Bose–Bose mixture on the square tube at filling 1/2 + 1/2

Each site of the infinite square tube (four legs, joined by a ring of rungs at every step) holds any number of bosons a and b, with n = n_a + n_b. A site has 2 leg bonds and 2 rung bonds.
H = −Σ_leg K_ij − ½ Σ_rung K_ij + Σ u_i, with K_ij = a_i†a_j + ½b_i†b_j + h.c. and u = 8n_a(n_a − 1) + 8n_b(n_b − 1) + 4n_a n_b.
Bound e, the lowest energy per site at mean density ⟨n_a⟩ = 1/2 and ⟨n_b⟩ = 1/2.

Bounds and percentage ranges are rounded outwards (lower ends down, upper ends up). Gaps and other percentages come from the printed numbers.

Anderson's bound writes H as a sum of overlapping cluster Hamiltonians h, each at least its lowest level. A chemical potential handles the density: replacing u by v = u − 0.1n_b shifts e by −0.05. Each h conserves N = Σ n, so small N can be diagonalized (levels at or near the minimum are rounded down, to certified floors). For the tail of large N, h is bounded by a sum of one-site floors, since K_ij ≤ κ_i + κ_j with κ = n_a + ½n_b, and minimizing over the composition gives u ≥ 5n² − 8n. Of the coefficients of n_a and n_b, the lower is used for n.
A leg bond has h = −K₁₂ + (1/3)(v₁ + v₂). On |a, b⟩, |ab, 0⟩ (symmetrized) it is [−1/30, −3/2; −3/2, 1.3]. For N = 0…4 the lowest levels, with their (N_a, N_b), are 0, −1 (1, 0), −1.0082 (1, 1), 0.077 (1, 2), 1.75 (2, 2). For whole n the floor is (5/3)n² − (11/3)n ≥ 5n − 11 on each end, so h ≥ 5N − 22, which is at least 3 from N = 5 on.
A rung bond has 1/2 times the h of a leg bond.
So e ≥ 0.05 − 1.0082 − 0.5041 ≥ −1.463.

For the star of bonds around a site, let h be 0.6u − 0.8n_a − 1.04n_b at the centre, plus the mean of 0.29u − 0.24n_a − 0.43n_b − K over its 2 leg neighbours, plus the mean of 0.11u − 0.02n_a − 0.11n_b − 0.5K over its 2 rung neighbours. For N = 0…8 the lowest levels, with their (N_a, N_b), are 0, −1.314 (1, 0), −1.789 (1, 1), −2.035 (2, 1), −2.138 (2, 2), −2.15 (2, 3), −2.06 (3, 3), −1.877 (3, 4), −1.555 (4, 4), and none is below −1.009 from there to N = 13. For whole n the floor is 3n² − 7.1n ≥ 2n − 6.2 on the centre, 0.725n² − 1.78n ≥ 2n − 4.815 on each of 2 tips and 0.275n² − 0.7n ≥ 2n − 6.625 on each of 2 tips, so h ≥ 2N − 29.08, which is at least −1.08 from N = 14 on. The stars add up to H with u replaced by u − 1.06n_a − 1.58n_b, so e ≥ 1.32 − 2.15 ≥ −0.830.

Trial states bound e from above. The best Gutzwiller product of one-site states that was found has probabilities P(0), P(1), … ≈ 0.158, 0.687, 0.153, 0.002, <0.001, … with |⟨a⟩| = 0.55 and |⟨b⟩| = 0.51. From its unrounded amplitudes, on-site energy 0.778 and hopping −1.291 give e ≤ −0.513. Products of clusters of 2 sites, holding 1/2 of the leg bonds, give −0.557. Matrix-product states of bond dimension 2, 4, 8 and 12 give −0.552, −0.574, −0.608 and −0.620.

In the table, a cluster's bonds first have equal weights within a class, each with its share of its ends. Then each u, n_a, n_b and bond gets its own weight. The chemical potential is optimized for every entry. Sectors up to the listed N are certified one by one, on symmetric states, which hold the lowest level by Perron–Frobenius. Gaps from the reweighted bounds to −0.620 are relative to T = 1.37, the size of the hopping energy in the matrix-product state.
clusters | sites | N ≤ | states in the largest sector | e ≥ (equal) | e ≥ (reweighted) | gap | seconds
bonds | 2, 2 | 18 | 50 | −1.463 | −1.463 | 62% | 1
pairs of adjacent bonds of one class | 3, 3 | 8 | 117 | −1.045 | −1.030 | 30% | 0.7
4-rings | 4, 4 | 10 | 784 | −1.157 | −1.015 | 29% | 2
stars | 5 | 13 | 19100 | −0.839 | −0.829 | 15% | 24

Once averaged over the lattice's symmetries, a state has the same ⟨n⟩, ⟨u⟩ and ⟨K⟩ throughout each class, and reweighting exploits that. The optimum of the equally weighted stars has these uncertified averages:
part | averages | its best share of the class's u or K
α: 1 site of degree 4 | ⟨n⟩ = 1.00, ⟨u⟩ = 0.75 | 0.60
β: 2 sites of degree 1 | ⟨n⟩ = 1.00, ⟨u⟩ = 0.64 | 0.29
γ: 2 sites of degree 1 | ⟨n⟩ = 1.00, ⟨u⟩ = 0.51 | 0.11
2 leg bonds α–β | ⟨K⟩ = 1.08 | 1.00
2 rung bonds α–γ | ⟨K⟩ = 0.87 | 1.00
After reweighting, ⟨u⟩ = 0.70 on sites, ⟨K⟩ = 1.06 on leg bonds and ⟨K⟩ = 0.93 on rung bonds. Leaving the weights of n or of u unoptimized gives −0.831 or −0.839. With all weights free, also making equivalent sites agree on every P(n) up to n = 4 gives −0.825. At the reweighted optimum (−0.829) the 5-site cluster has N = 5, and P(n) ≈ 0.149, 0.704, 0.146, 0.001, <0.001, … on a site of degree 4, against 0.152, 0.698, 0.148, 0.002, <0.001, … in the matrix-product state. Thus −0.825 ≤ e ≤ −0.620, and the Gutzwiller bound is too high by 7.8% to 23% of T.

With the hopping scaled by s, using reweighted 4-rings:
s | e ≥ | Gutzwiller e ≤
1/4 | −0.078 | 0.000
1/2 | −0.299 | −0.021
3/4 | −0.624 | −0.219
5/4 | −1.443 | −0.857
3/2 | −1.896 | −1.234
2 | −2.848 | −2.057
As e is concave in s, the true hopping energy at s = 1 is at least (−2.848 + 0.62)/1 = −2.228 and at most (−0.62 + 0.078)/0.75 < −0.722.